Ground-state phase diagram of the lattice gas on the simple cubic lattice

The infinite simple cubic lattice consists of the integer points (x, y, z), with metric R² = x² + y² + z². Each site has an occupation n = 0 or 1, and H = Σ V nᵢnⱼ + Σ W nᵢnⱼnₖ − Σ μ nᵢ, counting each pair once, with couplings labelled by symmetry class. W acts on every image of the right triangle (0,0,0), (1,1,0), (0,0,1) (24 per site).

class | R² | example | pairs per site
1 | 1 | (0,0,0) to (1,0,0) | 3
3 | 3 | (0,0,0) to (1,1,1) | 4

Bound the ground-state energy per site, E₀, for all real V₁, V₃, W and μ.

With spatial averages θ = ⟨n⟩, P = ⟨nᵢnⱼ⟩ and T = ⟨nᵢnⱼnₖ⟩, the energy per site is E = −μθ + 3V₁P₁ + 4V₃P₃ + 24WT. An inequality that holds in every state of a small cluster can be averaged over all the cluster's symmetry images. That makes it a linear constraint on these moments in any configuration, periodic or not. Below, a, b, c, … are the values on a cluster's sites, in order, and brackets give the classes of their pairs.

On the pair a (0,0,0), b (1,1,1) [in class 3], L₁ = ⟨(1−a)(1−b)⟩ = 1 − 2θ + P₃ ≥ 0.
On (0,0,0), (1,0,0) [in class 1], L₂ = ⟨(1−a)(1−b)⟩ = 1 − 2θ + P₁ ≥ 0.
On the right triangle a (0,0,0), b (1,1,0), c (0,0,1) [bc in class 3; abc in T], L₃ = ⟨bc(1−a)⟩ = P₃ − T ≥ 0.
On (0,0,0), (1,1,0), (0,0,1) [ac in class 1; abc in T], L₄ = ⟨ac(1−b)⟩ = P₁ − T ≥ 0.
On (0,0,0), (1,1,0), (0,0,1) [ac in class 1; bc in 3; abc in T], L₅ = ⟨c(1−a)(1−b)⟩ = θ − P₁ − P₃ + T ≥ 0.
On a (0,0,0), b (1,0,0), c (0,1,0), d (1,1,0), e (0,0,1), add these lines, whose means follow the arrows:
  3a + d → 4θ
  −(ab + ac + bd + cd) − 2ae → −6P₁
  −de → −P₃
  bc − ad → 0, in a further class 2, with R² = 2
  ade + bde + cde → 3T
Over 2⁵ states the least sum is 0, so L₆ = 4θ − 6P₁ − P₃ + 3T ≥ 0.
On the sites of L₆, add:
  −2(a + b + c) → −6θ
  ab + ac + bd + cd → 4P₁
  −2de → −2P₃
  bc − ad → 0, in class 2
  2ade → 2T
Over 2⁵ states the least sum is −3, so L₇ = 3 − 6θ + 4P₁ − 2P₃ + 2T ≥ 0.
On a (0,0,0), b (1,0,0), c (0,1,0), d (0,0,1), e (1,1,1), add:
  3a + e → 4θ
  −2(ab + ac + ad) → −6P₁
  −3ae → −3P₃
  bc + bd + cd − (be + ce + de) → 0, in class 2
  2(abe + ace + ade) → 6T
Over 2⁵ states the least sum is 0, so L₈ = 4θ − 6P₁ − 3P₃ + 6T ≥ 0.
On a (−1,0,0), b (0,0,0), c (1,0,0), d (0,1,0), e (0,0,1), f (−1,1,1), g (0,1,1), k (1,1,1), add:
  4(b + g) → 8θ
  −(ab + bc + fg + gk) − 2(bd + be + dg + eg) → −12P₁
  −2(ag + bf + bk + cg) → −8P₃
  2de − 2bg → 0, in class 2
  abf + abg + adg + aeg + afg + bcg + bck + bdf + bdk + bef + bek + bfg + bgk + cdg + ceg + cgk → 16T
Over 2⁸ states the least sum is 0, so L₉ = 2θ − 3P₁ − 2P₃ + 4T ≥ 0.
On the cube a (0,0,0), b (1,0,0), c (0,1,0), d (1,1,0), e (0,0,1), f (1,0,1), g (0,1,1), k (1,1,1), add:
  −(a + b + c + d + e + f + g + k) → −8θ
  −2(ak + bg + cf + de) → −8P₃
  abg + abk + acf + ack + ade + adk + aek + afk + agk + bcf + bcg + bde + bdg + beg + bfg + bgk + cde + cdf + cef + cfg + cfk + def + deg + dek → 24T
Over 2⁸ states the least sum is −4, so L₁₀ = 1 − 2θ − 2P₃ + 6T ≥ 0.
On the sites of L₁₀, add:
  −2(a + b + c + d + e + f + g + k) → −16θ
  −4(ak + bg + cf + de) → −16P₃
  abg + abk + acf + ack + ade + adk + aek + afk + agk + bcf + bcg + bde + bdg + beg + bfg + bgk + cde + cdf + cef + cfg + cfk + def + deg + dek → 24T
Over 2⁸ states the least sum is −12, so L₁₁ = 3 − 4θ − 4P₃ + 6T ≥ 0.
On the sites of L₁₀, add:
  −2(a + b + c + d + e + f + g + k) → −16θ
  −3(ak + bg + cf + de) → −12P₃
  abg + abk + acf + ack + ade + adk + aek + afk + agk + bcf + bcg + bde + bdg + beg + bfg + bgk + cde + cdf + cef + cfg + cfk + def + deg + dek → 24T
Over 2⁸ states the least sum is −10, so L₁₂ = 5 − 8θ − 6P₃ + 12T ≥ 0.
On the sites of L₁₀, add:
  5(a + b + c + d + e + f + g + k) → 40θ
  −6(ab + ac + ae + bd + bf + cd + cg + dk + ef + eg + fk + gk) → −72P₁
  −18(ak + bg + cf + de) → −72P₃
  5(abg + abk + acf + ack + ade + adk + aek + afk + agk + bcf + bcg + bde + bdg + beg + bfg + bgk + cde + cdf + cef + cfg + cfk + def + deg + dek) → 120T
Over 2⁸ states the least sum is −8, so L₁₃ = 1 + 5θ − 9P₁ − 9P₃ + 15T ≥ 0.
On the sites of L₁₀, add:
  −3(a + b + c + d + e + f + g + k) → −24θ
  −4(ak + bg + cf + de) → −16P₃
  abg + abk + acf + ack + ade + adk + aek + afk + agk + bcf + bcg + bde + bdg + beg + bfg + bgk + cde + cdf + cef + cfg + cfk + def + deg + dek → 24T
Over 2⁸ states the least sum is −18, so L₁₄ = 9 − 12θ − 8P₃ + 12T ≥ 0.
On the sites of L₁₀, add:
  −4(a + b + c + d + e + f + g + k) → −32θ
  ab + ac + ae + bd + bf + cd + cg + dk + ef + eg + fk + gk → 12P₁
  −4(ak + bg + cf + de) → −16P₃
  abg + abk + acf + ack + ade + adk + aek + afk + agk + bcf + bcg + bde + bdg + beg + bfg + bgk + cde + cdf + cef + cfg + cfk + def + deg + dek → 24T
Over 2⁸ states the least sum is −18, so L₁₅ = 9 − 16θ + 6P₁ − 8P₃ + 12T ≥ 0.
On a cluster of 8 sites, optimized weights (not listed), checked on all 2⁸ states, give L₁₆ = 19θ − 27P₁ − 19P₃ + 33T ≥ 0.

These, with the obvious T ≥ 0, enclose a polytope with 12 vertices. As E is linear, its least value at a vertex bounds E₀ from below.

vertex | k with Lₖ = 0 | θ | P₁ | P₃ | T | E
I | 1, 2, 3, 4, 5, 6 | 1 | 1 | 1 | 1 | 3V₁ + 4V₃ + 24W − μ
II | 3, 4, 5, 6, 8, 9, 16 | 0 | 0 | 0 | 0 | 0
III | 1, 3, 6, 8, 9, 10 | 1/2 | 1/3 | 0 | 0 | (2V₁ − μ)/2
IV | 4, 5, 7, 10, 11, 12, 13, 15 | 1/2 | 1/6 | 1/2 | 1/6 | (V₁ + 4V₃ + 8W − μ)/2
V | 1, 2, 3, 4, 7, 10 | 1/2 | 0 | 0 | 0 | −μ/2
VI | 1, 5, 6, 8, 11, 12, 13, 14, 16 | 3/4 | 7/12 | 1/2 | 1/3 | (7V₁ + 8V₃ + 32W − 3μ)/4
VII | 2, 4, 5, 7, 11, 14, 15 | 3/4 | 1/2 | 3/4 | 1/2 | (6V₁ + 12V₃ + 48W − 3μ)/4
VIII | 1, 2, 11, 12, 14, 15 | 3/4 | 1/2 | 1/2 | 1/3 | (6V₁ + 8V₃ + 32W − 3μ)/4
IX | 4, 5, 9, 10, 13, 16 | 1/4 | 0 | 1/4 | 0 | (4V₃ − μ)/4
X | 1, 2, 5, 14 | 7/8 | 3/4 | 3/4 | 5/8 | (18V₁ + 24V₃ + 120W − 7μ)/8
XI | 1, 8, 9, 10, 12, 13, 16 | 5/8 | 5/12 | 1/4 | 1/8 | (10V₁ + 8V₃ + 24W − 5μ)/8
XII | 1, 2, 7, 10, 12, 15 | 5/8 | 1/4 | 1/4 | 1/8 | (6V₁ + 8V₃ + 24W − 5μ)/8

Periodic structures realize these:
I: the full lattice.
II: the empty lattice.
III: particles only where z ≡ 0 mod 2 (2-site cell, space group P4/mmm).
IV: particles only where y + z ≡ 0 mod 2 (2-site cell, space group P4/mmm).
V: particles only where x + y + z ≡ 0 mod 2 (2-site cell, rock-salt order).
VI: vacancies only at (0,0,0), with periods (1,0,0), (0,2,0), (0,0,2) (4-site cell, space group P4/mmm).
VII: vacancies only at (0,0,0), with periods (1,1,1), (1,−1,1), (−1,1,1) (4-site cell, space group Im-3m).
VIII: vacancies only where 2x + 2y + z ≡ 0 mod 4 (4-site cell, space group I4/mmm).
IX: particles only at (0,0,0), with periods (1,1,1), (1,−1,1), (−1,1,1) (4-site cell, space group Im-3m).
X: vacancies only at (0,0,0), with periods (2,0,0), (0,2,0), (0,0,2) (8-site cell, space group Pm-3m).
XI: vacancies only at (0,0,0), (0,1,0), (0,0,1), with periods (2,0,0), (0,2,0), (0,0,2) (8-site cell, space group P4/mmm).
XII: vacancies only at (0,0,0), (1,1,0), (1,0,1), with periods (2,0,0), (0,2,0), (0,0,2) (8-site cell, space group Pm-3m).

As all 12 are realized, the bound is always exact. A realized vertex is a ground state wherever no adjacent vertex (in brackets) is lower, for example:
X: 6V₁ + 8V₃ + 72W ≥ μ (I), μ ≥ 4V₁ + 8V₃ + 56W (VI), μ ≥ 6V₁ + 24W (VII), μ ≥ 6V₁ + 8V₃ + 56W (VIII).
XI: 5μ ≥ 10V₁ + 8V₃ + 24W (II), μ ≥ 2V₁ + 8V₃ + 24W (III), 8V₃ + 8W + μ ≥ 6V₁ (IV), 4V₁ + 8V₃ + 40W ≥ μ (VI), 3μ ≥ 10V₁ + 24W (IX), V₁ ≤ 0 (XII).
XII: 8V₃ + 8W + μ ≥ 2V₁ (IV), μ ≥ 6V₁ + 8V₃ + 24W (V), 6V₁ + 16V₃ + 72W ≥ μ (VII), 6V₁ + 8V₃ + 40W ≥ μ (VIII), V₁ ≥ 0 (XI).

The last table starts from the box in which each moment has its own range, and admits the Lₖ by cluster size. It counts the region's vertices and those that a structure realizes. The searches whose results were kept took 1 s.

inequalities | vertices | realized | relative volume
none | 16 | 2 | 230
up to 2 sites | 16 | 3 | 153
up to 3 sites | 6 | 3 | 1.60
up to 5 sites | 10 | 6 | 1.20
up to 8 sites | 12 | 12 | 1.00